One electron on the bare nuclei of C₂H₈N₂ (SMILES NCCN)

The 12 nuclei of C₂H₈N₂ are fixed by this idealized Z-matrix, in bohr and degrees:
N1
C2 N1 2.75
C3 C2 2.9 N1 112
N4 C3 2.75 C2 112 N1 45
H5 N1 1.95 C2 109 C3 60
H6 N1 1.95 C2 109 C3 175
H7 C2 2.05 N1 110 H5 −60
H8 C2 2.05 N1 108 H5 180
H9 C3 2.05 C2 110 N1 170
H10 C3 2.05 C2 109 N1 −75
H11 N4 1.95 C3 106 C2 −45
H12 N4 1.95 C3 108 C2 65
One nonrelativistic electron in ℝ³ has H = −½Δ − Σ Zᵢ/rᵢ in atomic units. We enclose the deepest levels of this ion, C₂H₈N₂³³⁺.

Bounds are rounded outwards (lower ones down, upper ones up). Percentages come from the printed numbers.

Near a nucleus Z, the other 11 attract by Φ + U₁ + U₂ + …, where the multipole Uₗ has the angular mean square (Mₗrˡ)²/(2l+1), so M₁ is the field. Its 1s level should be near e = −Z²/2 − Φ. Distances are shown rounded, but all sums use them unrounded.
N1: Φ = 6/2.75 + 6/4.68 + 7/5.33 + 2×1/1.95 + 1/3.95 + 1/3.91 + 1/6.43 + 1/5.37 + 1/4.33 + 1/5.88 ≈ 7.053, so e ≈ −31.553. The fields, 0.79 from C2, 0.27 from C3, 0.26 from H5, 0.26 from H6 and 7 more, combine to M₁ = 1.19; M₂ = 0.296 and M₃ = 0.186.
C2: Φ = 7/2.75 + 6/2.9 + 7/4.68 + 2×1/3.85 + 2×1/2.05 + 1/4.08 + 1/4.06 + 1/4.77 + 1/5.11 ≈ 8.499, so e ≈ −26.499. The fields, 0.93 from N1, 0.71 from C3, 0.32 from N4, 0.24 from H7 and 7 more, combine to M₁ = 1.06; M₂ = 0.252 and M₃ = 0.248.
C3: Φ = 7/4.68 + 6/2.9 + 7/2.75 + 1/5.07 + 1/6.36 + 1/4.03 + 1/4.06 + 2×1/2.05 + 1/3.78 + 1/3.83 ≈ 8.458, so e ≈ −26.458. The fields, 0.93 from N4, 0.71 from C2, 0.32 from N1, 0.24 from H9 and 7 more, combine to M₁ = 1.07; M₂ = 0.253 and M₃ = 0.249.
N4: Φ = 7/5.33 + 6/4.68 + 6/2.75 + 1/5.77 + 1/7.20 + 1/6.38 + 1/5.36 + 1/3.99 + 1/3.92 + 2×1/1.95 ≈ 6.963, so e ≈ −31.463. The fields, 0.79 from C3, 0.27 from C2, 0.26 from H11, 0.26 from H12 and 7 more, combine to M₁ = 1.35; M₂ = 0.244 and M₃ = 0.186.

Cutting space into disjoint balls and their exterior, with Neumann conditions, lowers every level. For a nucleus alone in a ball of radius d, the slopes of hydrogen's regular s and p solutions at Zd give floors, in units of Z²: N (d = 0.8) has its first two levels above −0.503×49 and −0.181×49; C (d = 0.9) has its first two levels above −0.504×36 and −0.183×36; H (d = 0.6) has no level under −2.557. In C2's ball the others attract by at most Σ Z/(distance − 0.9) ≈ 7/1.85 + 6/2 + 7/3.78 + 2×1/2.95 + 2×1/1.15 + 1/3.18 + 1/3.16 + 1/3.87 + 1/4.21, which rounds up to 12.2. The exterior's potential is harmonic, so it is lowest on some ball's surface. For each ball, here are that attraction, the floors under its first two levels, and the floor under the potential on its surface.
ball | others | first | second | surface
N1 | 9.5 | −34.2 | −18.4 | −18.3
C2, C3 | 12.2 | −30.4 | −18.8 | −18.9
N4 | 9.3 | −34.0 | −18.2 | −18.1
H11 (the worst H) | 12.1 | −14.7 | – | −13.8
So at most 4 levels lie under ρ = −18.9, set by C2's surface, and the ground energy is at least −34.2, against −578 for the united atom.

With that count, Temple's lower bound lies about σ²/(−18.9 − e) under the energy of a trial function with variance σ². A plain 1s has σ² ≈ M₁²/Z² + 9M₂²/2Z⁴ + 45M₃²/Z⁶. The factor 1 + Σ Uₗ(1/(lZ²) + r/((l+1)Z)), over l ≤ L, cancels those multipoles and gains about 9M₁²/4Z⁴ + 15M₂²/2Z⁶ + 525M₃²/8Z⁸.
N1: σ² ≈ 1.19²/49 + 0.296²/534 + 0.186²/2614 ≈ 0.029, and with every remainder bounded it is at most 0.030, costing 0.030/12.7 = 0.0024. Polarizing gains 0.0013 + 5.6×10⁻⁶ + 3.9×10⁻⁷, and leaves σ² ≤ 0.00026, 3.4×10⁻⁵, 1.8×10⁻⁵ for L = 1, 2, 3.
C2: σ² ≈ 1.06²/36 + 0.252²/288 + 0.248²/1037 ≈ 0.031, and with every remainder bounded it is at most 0.032, costing 0.032/7.60 = 0.0042. Polarizing gains 0.0020 + 1.0×10⁻⁵ + 2.4×10⁻⁶, and leaves σ² ≤ 0.00036, 0.00012, 4.4×10⁻⁵ for L = 1, 2, 3.
C3: σ² ≈ 1.07²/36 + 0.253²/288 + 0.249²/1037 ≈ 0.032, and with every remainder bounded it is at most 0.033, costing 0.033/7.56 = 0.0044. Polarizing gains 0.0020 + 1.0×10⁻⁵ + 2.4×10⁻⁶, and leaves σ² ≤ 0.00038, 0.00013, 4.6×10⁻⁵ for L = 1, 2, 3.
N4: σ² ≈ 1.35²/49 + 0.244²/534 + 0.186²/2614 ≈ 0.037, and with every remainder bounded it is at most 0.038, costing 0.038/12.6 = 0.0030. Polarizing gains 0.0017 + 3.8×10⁻⁶ + 3.9×10⁻⁷, and leaves σ² ≤ 0.00020, 4.3×10⁻⁵, 2.6×10⁻⁵ for L = 1, 2, 3.

Lehmann's method treats the 4 functions together: if (H−λ)(H−ρ) is negative on the span of m of them, m levels lie between λ and ρ. Terms between sites are bounded by Cauchy–Schwarz. This and Ritz's upper bounds take 0.5 s of interval arithmetic. The table has each level's enclosure without polarization, its widths before rounding as L grows, and the best enclosure.
level | near | L=0 | widths at L=1, 2, 3 | best | width/Φ
1 | N1 | [−31.5558, −31.5533] | 2×10⁻⁵, 3×10⁻⁶, 1×10⁻⁶ | [−31.554730, −31.554728] | 3×10⁻⁵%
2 | N4 | [−31.4656, −31.4625] | 2×10⁻⁵, 3×10⁻⁶, 2×10⁻⁶ | [−31.464261, −31.464258] | 4×10⁻⁵%
3 | C2 | [−26.5037, −26.4994] | 5×10⁻⁵, 2×10⁻⁵, 1×10⁻⁵ | [−26.50144, −26.50142] | 0.0002%
4 | C3 | [−26.4626, −26.4582] | 5×10⁻⁵, 2×10⁻⁵, 1×10⁻⁵ | [−26.46030, −26.46028] | 0.0002%

The N levels spread over at least 0.0904, from N1 up to N4. The C levels spread over at least 0.0411, from C2 up to C3. To more digits C3's e is in [−26.4582771, −26.4582770], so level 4 lies between 0.00200 and 0.00203 below it. The balls' −34.2 was 8.4% too low.